# Onsager's bound, improved by the squares of the random-phase approximation: 4 electrons in 5 orbitals of borinic acid

Borinic acid (BH₃O, SMILES BO). Bond lengths in Å: B–H4 1.18; O–H5 0.96. We keep 4 electrons in 5 localized RHF/def2-SVP orbitals, and freeze the other 12. Filled in the mean field: 1 = σ(O–H5), 2 = σ(B–H4). Empty: 3 = p(B), 4 = σ*(O–H5), 5 = σ*(B–H4). The exchange integrals (pq|pq) listed below are rounded up, to keep the repulsion positive.

H = Σ h_pq E_pq + ½ Σ (pq|rs) (E_pq E_rs − δ_qr E_ps), where E_pq = a†_p↑ a_q↑ + a†_p↓ a_q↓. It is defined by these rounded integrals, in units of 5 millihartree, with h_pq = h_qp and (pq|rs) = (qp|rs) = (rs|pq). Any others are zero.
h11 = −469, h22 = −344, h33 = −246, h44 = −233, h55 = −180, h12 = −5, h14 = −25, h15 = 5, h24 = −2, h25 = −3, h45 = −5
(11|11) = 171, (11|22) = 50, (11|33) = 68, (11|44) = 143, (11|55) = 55, (22|22) = 129, (22|33) = 80, (22|44) = 47, (22|55) = 117, (33|33) = 94, (33|44) = 61, (33|55) = 83, (44|44) = 137, (44|55) = 50, (55|55) = 117
(12|12) = 1, (13|13) = 2, (14|14) = 36, (15|15) = 1, (23|23) = 7, (24|24) = 1, (25|25) = 27, (34|34) = 1, (35|35) = 6, (45|45) = 1
(11|14) = 19, (11|15) = −8, (11|24) = 1, (11|25) = 7, (11|45) = −3, (22|12) = −1, (22|14) = 3, (22|15) = 2, (22|25) = −10, (22|45) = −1, (33|14) = 12, (33|25) = 15, (33|45) = −1, (44|14) = 4, (44|15) = −6, (44|24) = 1, (44|25) = 5, (44|45) = −2, (55|12) = −1, (55|14) = 6, (55|15) = 2, (55|25) = −7, (55|45) = −1
(12|25) = 1, (13|34) = 1, (14|15) = −2, (14|25) = 2, (14|45) = −3, (15|25) = −1, (23|35) = 5

Proved bounds are rounded outwards, the gaps between them come from the printed numbers, and a number after “at most” is rounded up. Means, estimates and other approximate numbers below are rounded one at a time, so a list of them can miss its exact total in the last digit, and one that shows as zero may just be small. The bounds and gains that are used to compare choices come from unrounded coefficients, so a proof with rounded ones can differ from them. Choices that are combined are tuned again together, so their gains do not simply add.

The aim is to bound the lowest energy E of 4 electrons from below, by writing H as nonnegative operators plus a one-electron operator. Write E12 for E_pq with p = 1 and q = 2, n1 = E11, T12 = E12 + E21 and |A|² = A†A.

## The repulsion as a sum of squares

Measure the densities from their mean-field values: δn1 = n1 − 2, δn2 = n2 − 2, δn3 = n3, δn4 = n4 and δn5 = n5. Let X_pq be δn_p for p = q and T_pq for p < q, and W = ½ Σ (pq|rs) X_pq X_rs, summed over p ≤ q and r ≤ s. Then H − W = Σ h_pq E_pq + J − S. Here J is the mean field's Hartree potential less its Hartree energy, and S = ½ Σ (pr|rq) E_pq is the self-interaction:
J = −800 + 442 n1 + 358 n2 + 296 n3 + 380 n4 + 344 n5 − 2 T12 + 44 T14 − 12 T15 + 2 T24 − 6 T25 − 8 T45
S = 105.5 n1 + 82.5 n2 + 55 n3 + 88 n4 + 76 n5 − T12 + 12 T14 − 4 T15 + 0.5 T24 − 6 T25 − 2.5 T45

Completing the square in each X in turn (a Cholesky factorization) writes W as a sum of squares of Hermitian operators, whose weights are all positive: δn1 86, δn2 57, δn3 18, δn4 8.6, δn5 4.2, T12 0.49, T13 1.0, T14 12, T15 0.18, T23 3.5, T24 0.49, T25 6.5, T34 0.25, T35 1.2, T45 0.25. Dropping W, as Onsager did, leaves
H ≥ −800 − 132.5 n1 − 68.5 n2 − 5 n3 + 59 n4 + 88 n5 − 6 T12 + 7 T14 − 3 T15 − 0.5 T24 − 3 T25 − 10.5 T45
A one-electron operator is least when the lowest eigenvectors of its matrix are filled with two electrons each. Its eigenvalues, rounded down, are −133.35, −68.01, −5, 55.79 and 91.55, so E ≥ −800 − 2·133.35 − 2·68.01 = −1202.72. Here and below, weights and slacks are shown rounded, but the weights' signs and the bounds on the eigenvalues were checked in exact arithmetic.

## A trial state

H is small enough to diagonalize numerically, so we use the ground state and its energy to choose a short trial state, allowing up to seven configurations and 26 determinants in all. For an upper bound, mix these configurations, where |22000⟩ means a†_1↑ a†_1↓ a†_2↑ a†_2↓ acting on the vacuum, and so on:
φ1 = |22000⟩
φ2 = |02020⟩
φ3 = |20002⟩
φ4 = |20200⟩
The determinant |22000⟩ has the energy −2·469 − 2·344 + 171 + 129 + 4·50 − 2·1 = −1128. By the Slater–Condon rules, the lower triangle of ⟨φi|H + 1128|φj⟩ is
φ1: 0
φ2: 36, 426
φ3: 27, 0, 336
φ4: 7, 0, 6, 231
Take ψ = 50 φ1 − 4 φ2 − 4 φ3 − φ4. Then ⟨ψ|H + 1128|ψ⟩ = −13429 and ⟨ψ|ψ⟩ = 2533, so E ≤ −1128 − 13429/2533 ≤ −1133.30.

## Where the slack is

Dropping W treats every X as if it could stay at zero. But in |22000⟩ a transition density T_ia, from an orbital i to an emptier orbital a, has ⟨T_ia²⟩ = n_i − n_a, so the loss should be near ½ Σ (n_i − n_a)(ia|ia) = 2 + 36 + 1 + 7 + 1 + 27 = 74. The bounds are in fact about 69.42 apart, of which ⟨W⟩ in ψ is 64.25, and 5.17 is the one-electron operator's mean in ψ above its minimum.

## Squares that nearly vanish on the ground state

The de-excitation E_ia gives zero on the mean-field state, so a square built around it wastes little. With a little T_ia added, w E_ia + c T_ia = (w + c) E_ia + c E_ai has the form of an annihilation operator of the random-phase approximation. For any C = Σ c_pq X_pq and w > 0,
|w E_ia + C|²/w = w E_ai E_ia + ½ (T_ia C + C T_ia) + C²/w + ½ [E_ai − E_ia, C].
The two middle terms come out of W. The commutator is a one-electron operator, by [E_pq, E_rs] = δ_qr E_ps − δ_ps E_rq. The first term has to be paid for by the gap between the two orbitals' levels, which are the coefficients of n_i and n_a in the bound on H above. The operator E_ai E_ia is at most 2, and vanishes if a is empty or i is full, so for any split w = u + v with u, v ≥ 0,
2u (2 − n_i) + 2v n_a − w E_ai E_ia ≥ 0.
Subtracting this from H raises level i by 2u and lowers level a by 2v. For an estimate take C = c T_ia alone. It uses up the term ½ K T_ia² of W, where K = (ia|ia), when c + c²/w = K/2, and its commutator c (n_a − n_i) then gains c for each electron that i has more than a. The levels meet when 2w + 2c reaches their gap Δ, which gives c = KΔ/(2K + 2Δ).

| excitation i → a | K | Δ | c | w | estimated gain |
| --- | --- | --- | --- | --- | --- |
| 1 → 3 | 2 | 127.5 | 1.0 | 62.8 | 2.0 |
| 1 → 4 | 36 | 191.5 | 15.15 | 80.6 | 30.3 |
| 1 → 5 | 1 | 220.5 | 0.5 | 109.8 | 1.0 |
| 2 → 3 | 7 | 63.5 | 3.15 | 28.6 | 6.3 |
| 2 → 4 | 1 | 127.5 | 0.5 | 63.3 | 1.0 |
| 2 → 5 | 27 | 156.5 | 11.51 | 66.7 | 23.0 |

Excitations that share an orbital have to share its distance from the Fermi level, so begin with the best set that share none, leaving out any that gains under a tenth as much as the largest. That is 1 → 4 and 2 → 5, for an estimated gain of 53.3. Once T_ia² is used up, W can stay positive only if its other terms with T_ia go too. So each further X_pq enters C with about (ia|pq)/(1 + 2c/w), less whatever any other squares already take of that coupling. Since all the levels have to fit around one Fermi level, we take w and its split into u and v from a numerical optimization of every coefficient, and then tune them to suit this rule for C.

For 1 → 4 take u = 42 and v = 30:
168 − 84 n1 + 60 n4 − 72 E41E14 ≥ 0
|72 E14 + C14|²/72 ≥ 0, with C14 = 14.9 T14 + 13.4 δn1 + 2.2 δn2 + 8.3 δn3 + 2.8 δn4 + 4.3 δn5 − 1.4 T15 + 0.82 T25 − 2.1 T45
½ [E41 − E14, C14] = −14.9 n1 + 14.9 n4 + 5.3 T14 + 1.05 T15 − 0.7 T45

For 2 → 5 take u = 12 and v = 40:
48 − 24 n2 + 80 n5 − 52 E52E25 ≥ 0
|52 E25 + C25|²/52 ≥ 0, with C25 = 11.11 T25 + 4.7 δn1 − 7 δn2 + 10.4 δn3 + 3.5 δn4 − 5 δn5 + 0.7 T12 + 0.59 T14 − 0.7 T15
½ [E52 − E25, C25] = −11.11 n2 + 11.11 n5 + 0.35 T12 + 0.35 T15 − T25

Subtract all these nonnegative operators from H. An exact Cholesky factorization confirms that what remains of W is still a sum of squares. Its terms in the T_ia² are roughly
1.0 T13² + 0.0098 T14² + 0.46 T15² + 3.5 T23² + 0.50 T24² + 0.0070 T25²
Dropping it leaves
H ≥ −1016 − 33.6 n1 − 33.39 n2 − 5 n3 − 15.9 n4 − 3.11 n5 − 6.35 T12 + 1.7 T14 − 4.4 T15 − 0.5 T24 − 2 T25 − 9.8 T45
Its eigenvalues, rounded down, are −40.41, −27.36, −21.05, −5 and 2.81, so E ≥ −1016 − 2·40.41 − 2·27.36 = −1151.54.

The lower bound is at most 18.24 below the upper bound. Evaluating each nonnegative part in ψ shows where that slack lies.

| part | slack |
| --- | --- |
| the bound on E41E14 | 0.91 |
| the square for 1 → 4 | 1.89 |
| the bound on E52E25 | 0.68 |
| the square for 2 → 5 | 1.47 |
| what remains of W | 11.11 |
| the one-electron part | 2.19 |
| rounding of the total and of the rows above | −0.01 |

## What to add next

- A square for another excitation takes its exchange integral out of W, but competes for the same gaps.
- The bound on E_ai E_ia is loose when both electrons have moved from i to a. Squares of pair operators can put that slack to use. A plain square leaves a loss of K − 2c = K²/(K + Δ), which is roughly twice the pair's true correlation energy, so they should win back about half of that.
- Any sum q of the δn is an integer, so q(q + 1) ≥ 0 and q(q − 1) ≥ 0. Subtracting a multiple of the first spends some of W to lower those orbitals' levels, and of the second to raise them, which can leave more room for u and v.
- A leftover term in T_ia lets the one-electron part mix i and a without paying any repulsion. Centring the squares on another density adds that density's potential, which can cancel the term.

With every coefficient optimized numerically, the inequalities used so far would give about −1151.36. The table has a selection of candidates. The last column is how much each candidate would add to that, optimized in the same way (computed, not proved).

| candidate | evidence | gain |
| --- | --- | --- |
| a square for 1 → 3 | what remains of W's T13² term is 2.0 in ψ, and level 3 is now 28.6 above level 1 | 1.83 |
| a square for 1 → 5 | what remains of W's T15² term is 0.9 in ψ, and level 5 is now 30.5 above level 1 | 1.58 |
| a square for 2 → 3 | what remains of W's T23² term is 6.7 in ψ, and level 3 is now 28.4 above level 2 | 6.41 |
| a square for 2 → 4 | what remains of W's T24² term is 1.0 in ψ, and level 4 is now 17.5 above level 2 | 1.04 |
| pair squares for 1 → 4 | ½ K²/(K + Δ) ≈ 2.85 | 2.55 |
| pair squares for 2 → 5 | ½ K²/(K + Δ) ≈ 1.99 | 1.95 |
| an upward shift of levels 1 and 4 | now at −33.6 and −15.9 | 0.00 |
| a downward shift of levels 2 and 5 | now at −33.4 and −3.1 | 0.00 |
| new centres | T15 has the coefficient −4.4, and level 5 is now 30.5 above level 1 | 0.57 |

Go through the best candidates in order of gain, keeping each that still adds enough to those already kept, up to three now and two more in a second and last round. What counts as enough is set afresh in each round, from its best gain and the distance to the upper bound. Take a square for 2 → 3, pair squares for 1 → 4 and pair squares for 2 → 5, for a bound of about −1140.56.

After that the others would add: a square for 1 → 3, 1.47; a square for 1 → 5, 1.86; a square for 2 → 4, 0.76; an upward shift of levels 1 and 4, 0.00; a downward shift of levels 2 and 5, 0.18; new centres, 0.12.

Take a square for 1 → 5 and a square for 1 → 3 as well, for a bound of about −1137.31.

## The improved proof

Start again from Onsager's form of H, with new weights and with operators D in place of the C. The weights are found as before, and the D follow the same rule as the C. With that rule and the rounding, the proof can fall short of the optimized bound.

With the pair operator P_p = a_p↓ a_p↑, the bound on E_ai E_ia still holds after subtracting 2u |P_i†|² + 2v |P_a|². Put in their place 2u |P_i† + t P_a†|² + 2v |P_a + t P_i|², which nearly vanish if −t is near the amplitude for moving the pair from i to a. Since 2 (P_a†P_i + P_i†P_a) = T_ia² − 2 E_ai E_ia + n_a − n_i, 2|P_i|² ≤ n_i and 2|P_a†|² ≤ 2 − n_a, that gives
2u (2 − n_i) + 2v n_a + ½ s (T_ia² + n_a − n_i) + u t² (2 − n_a) + v t² n_i − w E_ai E_ia ≥ 0,
where s = 2 (u + v) t and w = u + v + s. We round u t² and v t² up.

For 1 → 4 take u = 28, v = 38 and s = 15, so that t ≈ 0.11:
112.74 − 63 n1 + 83.13 n4 + 7.5 T14² − 81 E41E14 ≥ 0
|81 E14 + D14|²/81 ≥ 0, with D14 = 9.39 T14 + 15.1 δn1 + 2.6 δn2 + 9.5 δn3 + 3 δn4 + 5 δn5 − 1.55 T15 + 0.9 T25 − 2.4 T45
½ [E41 − E14, D14] = −9.39 n1 + 9.39 n4 + 6.05 T14 + 1.2 T15 − 0.775 T45

For 2 → 5 take u = 0, v = 55 and s = 11, so that t ≈ 0.10:
−4.95 n2 + 115.5 n5 + 5.5 T25² − 66 E52E25 ≥ 0
|66 E25 + D25|²/66 ≥ 0, with D25 = 7.2 T25 + 5.4 δn1 − 8.2 δn2 + 12.1 δn3 + 4 δn4 − 5.8 δn5 + 0.8 T12 + 0.73 T14 − 0.76 T15
½ [E52 − E25, D25] = −7.2 n2 + 7.2 n5 + 0.38 T12 + 0.4 T15 − 1.2 T25

For 2 → 3 take u = 0 and v = 16:
32 n3 − 16 E32E23 ≥ 0
|16 E23 + D23|²/16 ≥ 0, with D23 = 2.95 T23 + 3.7 T35
½ [E32 − E23, D23] = −2.95 n2 + 2.95 n3 − 1.85 T25

For 1 → 5 take u = 0 and v = 2.8:
5.6 n5 − 2.8 E51E15 ≥ 0
|2.8 E15 + D15|²/2.8 ≥ 0, with D15 = 0.4 T15 − 5.7 δn1 + 1.5 δn2 + 0.5 δn3 − 4.5 δn4 + 1.6 δn5 − 0.05 T14 − 0.03 T25 − 0.1 T45
½ [E51 − E15, D15] = −0.4 n1 + 0.4 n5 + 0.015 T12 + 0.05 T14 − 3.65 T15 − 0.025 T45

For 1 → 3 take u = 0.9 and v = 3.9:
3.6 − 1.8 n1 + 7.8 n3 − 4.8 E31E13 ≥ 0
|4.8 E13 + D13|²/4.8 ≥ 0, with D13 = 0.84 T13 + 0.7 T34
½ [E31 − E13, D13] = −0.84 n1 + 0.84 n3 − 0.35 T14

Subtract all these nonnegative operators from H. An exact Cholesky factorization confirms that what remains of W is still a sum of squares. Its terms in the T_ia² are roughly
0.013 T13² + 0.012 T14² + 0.0044 T15² + 0.0061 T23² + 0.50 T24² + 0.0042 T25²
Dropping it leaves
H ≥ −916.34 − 57.07 n1 − 53.4 n2 − 48.59 n3 − 33.52 n4 − 40.7 n5 − 6.395 T12 + 1.25 T14 − 0.95 T15 − 0.5 T24 + 0.05 T25 − 9.7 T45
Its eigenvalues, rounded down, are −61.92, −48.68, −48.59, −47.44 and −26.67, so E ≥ −916.34 − 2·61.92 − 2·48.68 = −1137.54.

The lower bound is at most 4.24 below the upper bound. Evaluating each nonnegative part in ψ shows where that slack lies.

| part | slack |
| --- | --- |
| the bound on E41E14 | 0.19 |
| the square for 1 → 4 | 0.25 |
| the bound on E52E25 | 0.05 |
| the square for 2 → 5 | 0.11 |
| the bound on E32E23 | 0.01 |
| the square for 2 → 3 | 0.84 |
| the bound on E51E15 | 0.07 |
| the square for 1 → 5 | 0.13 |
| the bound on E31E13 | 0.03 |
| the square for 1 → 3 | 0.29 |
| what remains of W | 1.54 |
| the one-electron part | 0.72 |
| rounding of the total and of the rows above | 0.01 |

## Result

So −1137.54 ≤ E ≤ −1133.30 is proved for this Hamiltonian. The window is 4.24 wide (about 21 millihartree), against the 5.3 by which the upper bound lies below the mean-field determinant. Diagonalizing in floating point gives E ≈ −1133.43, which isn't part of the proof.

# The same method for 6 electrons in 5 orbitals of the molecule CC(O)CO with its C4–O5 bond stretched to 3.45 Å

The molecule C₃H₈O₂ (SMILES CC(O)CO, with its heavy atoms numbered from the left), with its C4–O5 bond stretched from 1.41 to 3.45 Å. Bond lengths in Å: C2–C4 1.54. We keep 6 electrons in 5 localized RHF/6-31G* orbitals, and freeze the other 36. Filled in the mean field: 1 = σ(C4–O5), 2 = σ(C2–C4), 3 = p(O5). Empty: 4 = σ*(C4–O5), 5 = σ*(C2–C4). The exchange integrals (pq|pq) listed below are rounded up, to keep the repulsion positive.

H = Σ h_pq E_pq + ½ Σ (pq|rs) (E_pq E_rs − δ_qr E_ps), where E_pq = a†_p↑ a_q↑ + a†_p↓ a_q↓. It is defined by these rounded integrals, in millihartree, with h_pq = h_qp and (pq|rs) = (qp|rs) = (rs|pq). Any others are zero.
h11 = −2227, h22 = −2251, h33 = −2456, h44 = −1907, h55 = −1292, h12 = −13, h14 = 295, h15 = −38, h24 = −12, h25 = 87, h34 = −2, h35 = −4, h45 = 125
(11|11) = 479, (11|22) = 226, (11|33) = 524, (11|44) = 351, (11|55) = 219, (22|22) = 713, (22|33) = 142, (22|44) = 415, (22|55) = 629, (33|33) = 761, (33|44) = 296, (33|55) = 141, (44|44) = 471, (44|55) = 392, (55|55) = 615
(12|12) = 10, (13|13) = 27, (14|14) = 172, (15|15) = 11, (23|23) = 1, (24|24) = 28, (25|25) = 152, (34|34) = 10, (35|35) = 1, (45|45) = 25
(11|12) = 10, (11|13) = −1, (11|14) = −129, (11|15) = 23, (11|24) = 9, (11|25) = −30, (11|34) = 1, (11|35) = 1, (11|45) = −21, (22|12) = −13, (22|13) = 1, (22|14) = 134, (22|15) = −35, (22|23) = −1, (22|24) = −13, (22|25) = −12, (22|34) = −1, (22|35) = −1, (22|45) = 17, (33|12) = 7, (33|13) = −1, (33|14) = −217, (33|15) = 36, (33|24) = 5, (33|25) = −10, (33|34) = 2, (33|35) = 2, (33|45) = −26, (44|12) = 8, (44|13) = −1, (44|14) = 70, (44|15) = −3, (44|24) = 3, (44|25) = −89, (44|45) = 2, (55|12) = −12, (55|14) = 121, (55|15) = −34, (55|23) = −1, (55|24) = −7, (55|25) = 23, (55|34) = −1, (55|35) = −1, (55|45) = 17
(12|14) = 2, (12|15) = −4, (12|24) = 15, (12|25) = −15, (12|45) = −13, (13|34) = −16, (13|35) = 3, (14|15) = −25, (14|24) = 2, (14|25) = −40, (14|34) = −1, (14|35) = −1, (14|45) = 14, (15|24) = −10, (15|25) = −6, (15|45) = 7, (24|25) = −1, (24|45) = −23, (25|45) = 2, (34|35) = −2

The aim is to bound the lowest energy E of 6 electrons from below, by writing H as nonnegative operators plus a one-electron operator.

## The repulsion as a sum of squares

Measure the densities from their mean-field values: δn1 = n1 − 2, δn2 = n2 − 2, δn3 = n3 − 2, δn4 = n4 and δn5 = n5. Then H − W = Σ h_pq E_pq + J − S.
J = −7474 + 2458 n1 + 2162 n2 + 2854 n3 + 2124 n4 + 1978 n5 + 8 T12 − 2 T13 − 424 T14 + 48 T15 − 2 T23 + 2 T24 − 104 T25 + 4 T34 + 4 T35 − 60 T45
S = 349.5 n1 + 452 n2 + 400 n3 + 353 n4 + 402 n5 − 3.5 T12 − 1.5 T13 − 26.5 T14 − 4.5 T15 − 0.5 T23 − 3 T24 − 8 T25 + T34 + 0.5 T35 − 4.5 T45

Completing the square in each X in turn (a Cholesky factorization) writes W as a sum of squares of Hermitian operators, whose weights are all positive: δn1 240, δn2 303, δn3 85, δn4 50, δn5 29, T12 4.3, T13 13, T14 4.1, T15 0.97, T23 0.49, T24 1.1, T25 12, T34 0.25, T35 0.24, T45 1.3. Dropping W, as Onsager did, leaves
H ≥ −7474 − 118.5 n1 − 541 n2 − 2 n3 − 136 n4 + 284 n5 − 1.5 T12 − 0.5 T13 − 102.5 T14 + 14.5 T15 − 1.5 T23 − 7 T24 − 9 T25 + T34 − 0.5 T35 + 69.5 T45
Its eigenvalues, rounded down, are −541.3, −237.3, −28.4, −2 and 295.3, so E ≥ −7474 − 2·541.3 − 2·237.3 − 2·28.4 = −9088.

## A trial state

H is small enough to diagonalize numerically, so we use the ground state and its energy to choose a short trial state, allowing up to seven configurations and 26 determinants in all. For an upper bound, mix these configurations, where |↑22↓0⟩ means a†_1↑ a†_2↑ a†_2↓ a†_3↑ a†_3↓ a†_4↓ acting on the vacuum, and so on:
φ1 = |22200⟩
φ2 = |02220⟩
φ3 = |↑22↓0⟩ − |↓22↑0⟩
φ4 = |022↑↓⟩ − |022↓↑⟩
φ5 = |20202⟩
φ6 = |↑↑2↓↓⟩ + |↑↓2↑↓⟩ − 2|↑↓2↓↑⟩ − 2|↓↑2↑↓⟩ + |↓↑2↓↑⟩ + |↓↓2↑↑⟩
φ7 = |00222⟩
The determinant |22200⟩ has the energy −2·2227 − 2·2251 − 2·2456 + 479 + 713 + 761 + 4·226 + 4·524 + 4·142 − 2·10 − 2·27 − 2·1 = −8423. By the Slater–Condon rules, the lower triangle of ⟨φi|H + 8423|φj⟩ is
φ1: 0
φ2: 172, 474
φ3: 2, 400, 570
φ4: −50, 224, −26, 2076
φ5: 152, 0, 0, 0, 1786
φ6: 240, 162, 360, −60, 162, 13614
φ7: 0, 152, 0, 2, 172, 240, 2204
Take ψ = 200 φ1 − 103 φ2 + 54 φ3 + 15 φ4 − 17 φ5 − 3 φ6 + 8 φ7. Then ⟨ψ|H + 8423|ψ⟩ = −6213978 and ⟨ψ|ψ⟩ = 57352, so E ≤ −8423 − 6213978/57352 ≤ −8531.3.

## Where the slack is

Dropping W treats every X as if it could stay at zero. But in |22200⟩ a transition density T_ia, from an orbital i to an emptier orbital a, has ⟨T_ia²⟩ = n_i − n_a, so the loss should be near ½ Σ (n_i − n_a)(ia|ia) = 172 + 11 + 28 + 152 + 10 + 1 = 374. The bounds are in fact about 556.7 apart, of which ⟨W⟩ in ψ is 303.7, and 253.0 is the one-electron operator's mean in ψ above its minimum.

## Squares that nearly vanish on the ground state

| excitation i → a | K | Δ | c | w | estimated gain |
| --- | --- | --- | --- | --- | --- |
| 1 → 4 | 172 | −17.5 | none | none | none |
| 1 → 5 | 11 | 402.5 | 5.4 | 196 | 11 |
| 2 → 4 | 28 | 405 | 13.1 | 189 | 26 |
| 2 → 5 | 152 | 825 | 64.2 | 348 | 128 |
| 3 → 4 | 10 | −134 | none | none | none |
| 3 → 5 | 1 | 286 | 0.5 | 143 | 1 |

Excitations that share an orbital have to share its distance from the Fermi level, so begin with the best set that share none, leaving out any that gains under a tenth as much as the largest. That is 2 → 5 alone, for an estimated gain of 128. Once T_ia² is used up, W can stay positive only if its other terms with T_ia go too. So each further X_pq enters C with about (ia|pq)/(1 + 2c/w), less whatever any other squares already take of that coupling.

For 2 → 5 take u = 230 and v = 0:
920 − 460 n2 − 230 E52E25 ≥ 0
|230 E25 + C25|²/230 ≥ 0, with C25 = 60.1 T25 − 20 δn1 − 8 δn2 − 7 δn3 − 58 δn4 + 15 δn5 − 10 T12 − 26 T14 − 4 T15 − T24 + T45
½ [E52 − E25, C25] = −60.1 n2 + 60.1 n5 + 2 T12 − 5 T15 − 0.5 T24 − 11.5 T25 − 0.5 T45

Subtract all these nonnegative operators from H. An exact Cholesky factorization confirms that what remains of W is still a sum of squares. Its terms in the T_ia² are roughly
83 T14² + 5.4 T15² + 14 T24² + 0.20 T25² + 5.0 T34² + 0.50 T35²
Dropping it leaves
H ≥ −8394 − 118.5 n1 − 20.9 n2 − 2 n3 − 136 n4 + 223.9 n5 − 3.5 T12 − 0.5 T13 − 102.5 T14 + 19.5 T15 − 1.5 T23 − 6.5 T24 + 2.5 T25 + T34 − 0.5 T35 + 70 T45
Its eigenvalues, rounded down, are −239.6, −28.8, −20.4, −1.9 and 237, so E ≥ −8394 − 2·239.6 − 2·28.8 − 2·20.4 = −8971.6.

The lower bound is at most 440.3 below the upper bound.

| part | slack |
| --- | --- |
| the bound on E52E25 | 3.0 |
| the square for 2 → 5 | 16.7 |
| what remains of W | 171.8 |
| the one-electron part | 248.7 |
| rounding of the total and of the rows above | 0.1 |

## What to add next

With every coefficient optimized numerically, the inequalities used so far would give about −8970.3. The table has a selection of candidates. The last column is how much each candidate would add to that, optimized in the same way (computed, not proved).

| candidate | evidence | gain |
| --- | --- | --- |
| a square for 1 → 4 | what remains of W's T14² term is 62 in ψ, and level 4 is now 18 below level 1 | 2.2 |
| a square for 1 → 5 | what remains of W's T15² term is 8 in ψ, and level 5 is now 342 above level 1 | 5.2 |
| a square for 2 → 4 | what remains of W's T24² term is 21 in ψ, and level 4 is now 115 below level 2 | 0.8 |
| a square for 3 → 4 | what remains of W's T34² term is 8 in ψ, and level 4 is now 134 below level 3 | 1.8 |
| a square for 3 → 5 | what remains of W's T35² term is 1 in ψ, and level 5 is now 226 above level 3 | 1.5 |
| pair squares for 2 → 5 | ½ K²/(K + Δ) ≈ 11.8 | 11.7 |
| a downward shift of level 3 | now at −2 | 51.3 |
| an upward shift of level 4 | now at −136 | 11.3 |
| new centres | T14 has the coefficient −103, and level 4 is now 18 below level 1 | 267.3 |

Take new centres, for a bound of about −8703.0.

After that the others would add: a square for 1 → 4, 45.8; a square for 1 → 5, 9.1; a square for 2 → 4, 14.7; a square for 3 → 4, 5.3; a square for 3 → 5, 0.8; pair squares for 2 → 5, 10.9; a downward shift of level 3, 1.5; an upward shift of level 4, 0.6.

Take a square for 1 → 4 as well, for a bound of about −8657.2.

## The improved proof

Start again from Onsager's form of H, with new weights and with operators D in place of the C.

For 2 → 5 take u = 133 and v = 89:
532 − 266 n2 + 178 n5 − 222 E52E25 ≥ 0
|222 E25 + D25|²/222 ≥ 0, with D25 = 59.7 T25 − 22.4 δn1 − 4.9 δn2 − 11.3 δn3 − 56.5 δn4 + 17.7 δn5 − 9.7 T12 − 22.2 T14 − 4.5 T15 − 0.6 T24 + 1.6 T45
½ [E52 − E25, D25] = −59.7 n2 + 59.7 n5 + 2.25 T12 − 4.85 T15 − 0.8 T24 − 11.3 T25 − 0.3 T45

For 1 → 4 take u = 10 and v = 0:
40 − 20 n1 − 10 E41E14 ≥ 0
|10 E14 + D14|²/10 ≥ 0, with D14 = 24.3 T14 − 22.7 δn1 + 22.6 δn2 − 37.3 δn3 + 10 δn4 + 21.2 δn5 − 4.4 T15 + 0.3 T24 − T25 − 0.2 T34 − 0.2 T35 + 2.4 T45
½ [E41 − E14, D14] = −24.3 n1 + 24.3 n4 − 0.15 T12 + 0.1 T13 − 16.35 T14 − 1.2 T15 − 2.2 T45

To recentre, replace each X by X − x in the D and in what remains of W, and each E_ia in its square by E_ia − x_ia/2. These squares stay nonnegative, and the commutators don't change. The x are tuned numerically along with the weights, and x_ia tends to have the opposite sign to the leftover coefficient of T_ia:
−0.4 for δn1, −0.04 for δn2, −0.18 for δn3, 0.58 for δn4, 0.04 for δn5, 0.12 for T12, −0.06 for T13, −0.2 for T14, 0.16 for T23, −0.06 for T24, 0.08 for T25, −0.12 for T34, 0.06 for T35, −0.32 for T45
The old squares minus the new ones is linear in the X, and joins the one-electron part. It is Σ (pq|rs) x_pq (X_rs − ½ x_rs) + ½ Σ w x_ia (T_ia − ½ x_ia). That comes to
147.7964 − 51.84 n1 + 87.24 n2 − 123.54 n3 + 57.66 n4 + 84.9 n5 + 2.28 T12 + 0.44 T13 + 87.84 T14 − 14.98 T15 + 0.16 T23 + 4.48 T24 − 9.76 T25 − 0.92 T34 − 0.44 T35 + 3.42 T45

Subtract all these nonnegative operators from H. An exact Cholesky factorization confirms that what remains of W is still a sum of squares. Its terms in the T_ia² are roughly
0.43 T14² + 3.5 T15² + 14 T24² + 0.15 T25² + 5.0 T34² + 0.50 T35²
Dropping it leaves
H ≥ −7898.2036 − 126.04 n1 − 128.06 n2 − 125.54 n3 − 102.64 n4 + 131.2 n5 − 1.32 T12 − 0.16 T13 + 1.69 T14 + 5.57 T15 − 1.34 T23 − 1.72 T24 − 7.46 T25 + 0.08 T34 − 0.94 T35 + 75.42 T45
Its eigenvalues, rounded down, are −129.4, −125.9, −125, −124.8 and 153.7, so E ≥ −7898.2036 − 2·129.4 − 2·125.9 − 2·125 = −8658.8036.

The lower bound is at most 127.6 below the upper bound.

| part | slack |
| --- | --- |
| the bound on E52E25 | 4.3 |
| the square for 2 → 5 | 16.1 |
| the bound on E41E14 | 4.0 |
| the square for 1 → 4 | 30.9 |
| what remains of W | 61.2 |
| the one-electron part | 10.9 |
| rounding of the total and of the rows above | 0.2 |

## Result

So, rounding outwards, −8658.9 ≤ E ≤ −8531.3 is proved for this Hamiltonian. The window is 127.6 millihartree wide, against the 108.3 by which the upper bound lies below the mean-field determinant. Diagonalizing in floating point gives E ≈ −8538.3, which isn't part of the proof.